Bounds on the magnetization curve of the spin-1 Heisenberg antiferromagnet on a modulated body-centred cubic lattice, J = (1, 1/2, 1/2, 1/3)

Spins 1 sit on an infinite body-centred cubic lattice with a periodic pattern of couplings. Its 3D cell has four sites (A1, A2, B1, B2), and A1(1,0,0) is A1 shifted by (1,0,0) cells. Each cell's 16 bonds form four symmetry classes:
class 1, J₁ = 1: A1–A1(1,0,0), A2–A2(0,1,0) (making chains)
class 2, J₂ = 1/2: A1–B1, A1–B1(−1,−1,0), A1–B2, A1–B2(−1,−1,0), A2–B1, A2–B1(1,1,0), A2–B2(0,0,−1), A2–B2(1,1,−1) (making sheets)
class 3, J₃ = 1/2: B1–B1(1,0,0), B1–B1(0,1,0), B2–B2(1,0,0), B2–B2(0,1,0) (making sheets)
class 4, J₄ = 1/3: A1–A1(0,1,0), A2–A2(1,0,0) (making chains)
H = Σ J Sᵢ·Sⱼ − h Σ Sᶻᵢ counts each bond once, with ħ = 1. Bound the ground-state energy per site e at every h ≥ 0, and the field h* at which all spins become polarized.

Decimal bounds and ranges are rounded outwards (lower ends down, upper ends up). Gaps and the trial energy's size come from the rounded bounds.

Let c₁, c₂, c₃, c₄ be the mean of ⟨S·S⟩ over each class, and m that of ⟨Sᶻ⟩, which by site letter is m = (1/2)m(A) + (1/2)m(B). Then e = (1/2)c₁ + c₂ + (1/2)c₃ + (1/6)c₄ − hm. A piece with total spin T has Tᶻ ≤ T, so any rising line under its levels, plotted against T, is an operator inequality in Tᶻ. Averaged over the piece's symmetry copies, it holds for these means in any state. S₁, S₂, … are a piece's spins as listed, and a sum of spins shares its letter with its quantum number.

The bond A1–A1(1,0,0) has levels −2, −1, 1 at T = 0, 1, 2, so c₁ ≥ max[−2, 2m(A) − 2, 4m(A) − 3].
The bond A1–B1 likewise gives c₂ ≥ max[−2, m(A) + m(B) − 2, 2m(A) + 2m(B) − 3].
The bond B1–B1(1,0,0) likewise gives c₃ ≥ max[−2, 2m(B) − 2, 4m(B) − 3].
The bond A1–A1(0,1,0) likewise gives c₄ ≥ max[−2, 2m(A) − 2, 4m(A) − 3].
(a) On the square {A1, B1(1,0,0), B1, A1(1,0,0)} (opposite corners first), K = S₁+S₂, L = S₃+S₄ and T = K+L give K·L = (1/2)T(T+1) − (1/2)L(L+1) − (1/2)K(K+1). Its lowest level for each T is −6, −5, −3, 0, 4 at T = 0, 1, 2, 3, 4, and Tᶻ averages to 2m(A) + 2m(B). So
  c₁ + 2c₂ + c₃ ≥ max[−6, 2m(A) + 2m(B) − 6, 4m(A) + 4m(B) − 7, 6m(A) + 6m(B) − 9, 8m(A) + 8m(B) − 12].
(b) On the eight-arm star {A1, B1, B2, A1(1,0,0), A1(−1,0,0), A1(0,1,0), A1(0,−1,0), B1(−1,−1,0), B2(−1,−1,0)}, K = S₂+…+S₉ and T = S₁+K give S₁·K = (1/2)T(T+1) − (1/2)K(K+1) − 1. Its lowest level for each T is −2, −3, −4, −5, −6, −7, −8, −9, −1, 8 at T = 0, 1, 2, 3, 4, 5, 6, 7, 8, 9, and Tᶻ averages to 5m(A) + 4m(B). So
  2c₁ + 4c₂ + 2c₄ ≥ max[−9, 40m(A) + 32m(B) − 65, 45m(A) + 36m(B) − 73].
(c) On the complete bipartite graph of 2 + 3 sites {A1, A1(1,1,0), B1, B2, A1(1,0,0)}, K = S₁+S₂, L = S₃+S₄+S₅ and T = K+L give K·L = (1/2)T(T+1) − (1/2)L(L+1) − (1/2)K(K+1). Its lowest level for each T is −6, −8, −6, −3, 1, 6 at T = 0, 1, 2, 3, 4, 5, and Tᶻ averages to 3m(A) + 2m(B). So
  c₁ + 4c₂ + c₄ ≥ max[−8, 6m(A) + 4m(B) − 10, 9m(A) + 6m(B) − 12, 12m(A) + 8m(B) − 15, 15m(A) + 10m(B) − 19].
(d) The eight-arm star {B1, A1, A2, B1(1,0,0), B1(−1,0,0), B1(0,1,0), B1(0,−1,0), A1(1,1,0), A2(−1,−1,0)} has the levels of (b), and Tᶻ averages to 4m(A) + 5m(B). So
  4c₂ + 4c₃ ≥ max[−9, 32m(A) + 40m(B) − 65, 36m(A) + 45m(B) − 73].

Minimizing e under these, with c₁ ≤ 1, c₂ ≤ 1, c₃ ≤ 1, c₄ ≤ 1, |m(A)| ≤ 1 and |m(B)| ≤ 1, gives a broken line:
h | optimal c₁, c₂, c₃, c₄ | optimal m(A), m(B) | e ≥
0 to 2/3 | −2, −7/4, −1/2, 1 | −5/8, 5/8 | −17/6
2/3 to 4/3 | −2, −1, −5/4, −1/2 | 0, 3/8 | −65/24 − (3/16)h
4/3 to 7/3 | −7/4, −1, −5/4, −3/4 | 1/8, 3/8 | −21/8 − (1/4)h
7/3 to 11/3 | −11/8, −7/8, −11/8, −11/8 | 5/16, 5/16 | −119/48 − (5/16)h
11/3 to 4 | −1, −1, −1, −3/2 | 1/4, 1/2 | −9/4 − (3/8)h
4 to 24/5 | −3/2, −3/4, −1/2, −3/2 | 1/4, 5/8 | −2 − (7/16)h
24/5 to 94/15 | −6/5, −3/5, −3/5, −6/5 | 2/5, 3/5 | −17/10 − (1/2)h
94/15 to 22/3 | −1, −1/4, 0, −1 | 1/2, 3/4 | −11/12 − (5/8)h
22/3 to 8 | −1, 0, 1, 0 | 1/2, 1 | −(3/4)h
8 to 9 | −1/3, 1/3, 1, 0 | 2/3, 1 | 2/3 − (5/6)h
above 9 | 1, 1, 1, 1 | 1, 1 | 13/6 − h
As e is concave in h, and its slope is at least −1, only the corners need proof, each by a positive combination of the inequalities. For example:
  h = 0: e = (1/6)c₁ + (1/6)(c₁ + 2c₂ + c₃) + (1/6)(c₁ + 2c₂ + c₄) + (1/3)(c₂ + c₃) ≥ −1/3 − 1 − 3/4 − 3/4 = −17/6
  h = 4: e = (1/18)(c₃ − 4m(B)) + (1/9)(c₄ − 2m(A)) + (4/9)(c₁ + 2c₂ + c₃ − 4m(A) − 4m(B)) + (1/18)(c₁ + 2c₂ + c₄) ≥ −1/6 − 2/9 − 28/9 − 1/4 = −15/4
  h = 9: e = (1/6)(−m(B)) + (1/3)(c₁ − 4m(A)) + (1/3)(c₂ − 2m(A) − 2m(B)) + (1/2)(c₃ − 4m(B)) + (1/6)(c₁ + 4c₂ + c₄ − 15m(A) − 10m(B)) ≥ −1/6 − 1 − 1 − 3/2 − 19/6 = −41/6

Trial states give upper bounds. In the cone state the spins have azimuth 0° at A1, 0° at A2, 180° at B1, 180° at B2, advancing by 180°, 180° and 0° per cell along the axes, and one polar angle θ. So e ≤ −(13/6) sin²θ + (13/6) cos²θ − h cos θ, which is least at cos θ = (3/26)h, up to 1.
State 1 has all spins up: c₁ = 1, c₂ = 1, c₃ = 1, c₄ = 1 and m = 1, so e ≤ 13/6 − h.

The pieces are added one at a time below. Gaps are relative to 2.166, the size of the trial energy at h = 0. The last column is what the inequalities allow once e is at most the trial energy, before that is rounded.
h | e ≥ from bonds | with (a) | with (b) | with (c) | with (d) | e ≤ | gap | m over its saturated value
0 | −4.334 | −3.334 | −3.084 | −3.084 | −2.834 | −2.166 (cone) | 31% | ≤ 0.40
2 | −4.334 | −3.334 | −3.209 | −3.209 | −3.125 | −2.397 (cone) | 34% | ≤ 0.58
4 | −4.334 | −3.834 | −3.750 | −3.750 | −3.750 | −3.089 (cone) | 31% | 0.07 to 0.73
6 | −5.167 | −4.834 | −4.771 | −4.700 | −4.700 | −4.243 (cone) | 21% | 0.28 to 0.87
8 | −6.167 | −6.167 | −6.167 | −6.000 | −6.000 | −5.858 (cone) | 6.6% | 0.59 to 0.98

Above h = 9 the lower bound equals the polarized state's energy, so h* ≤ 9. The cone is lower than that state up to h = 26/3. Small tilts εu, with u = 4, 4, −3, −3 on A1, A2, B1, B2 and reversed with each step along the first or second axis, do better. As Σ(uᵢ − uⱼ)² is 128, 392, 144 and 128 by class, they change a cell's energy by ε²/2 times hΣSᵢuᵢ² − ΣJSᵢSⱼ(uᵢ − uⱼ)² = 50h − 1316/3, which is negative for h < 658/75. So 8.773 ≤ h* ≤ 9.000.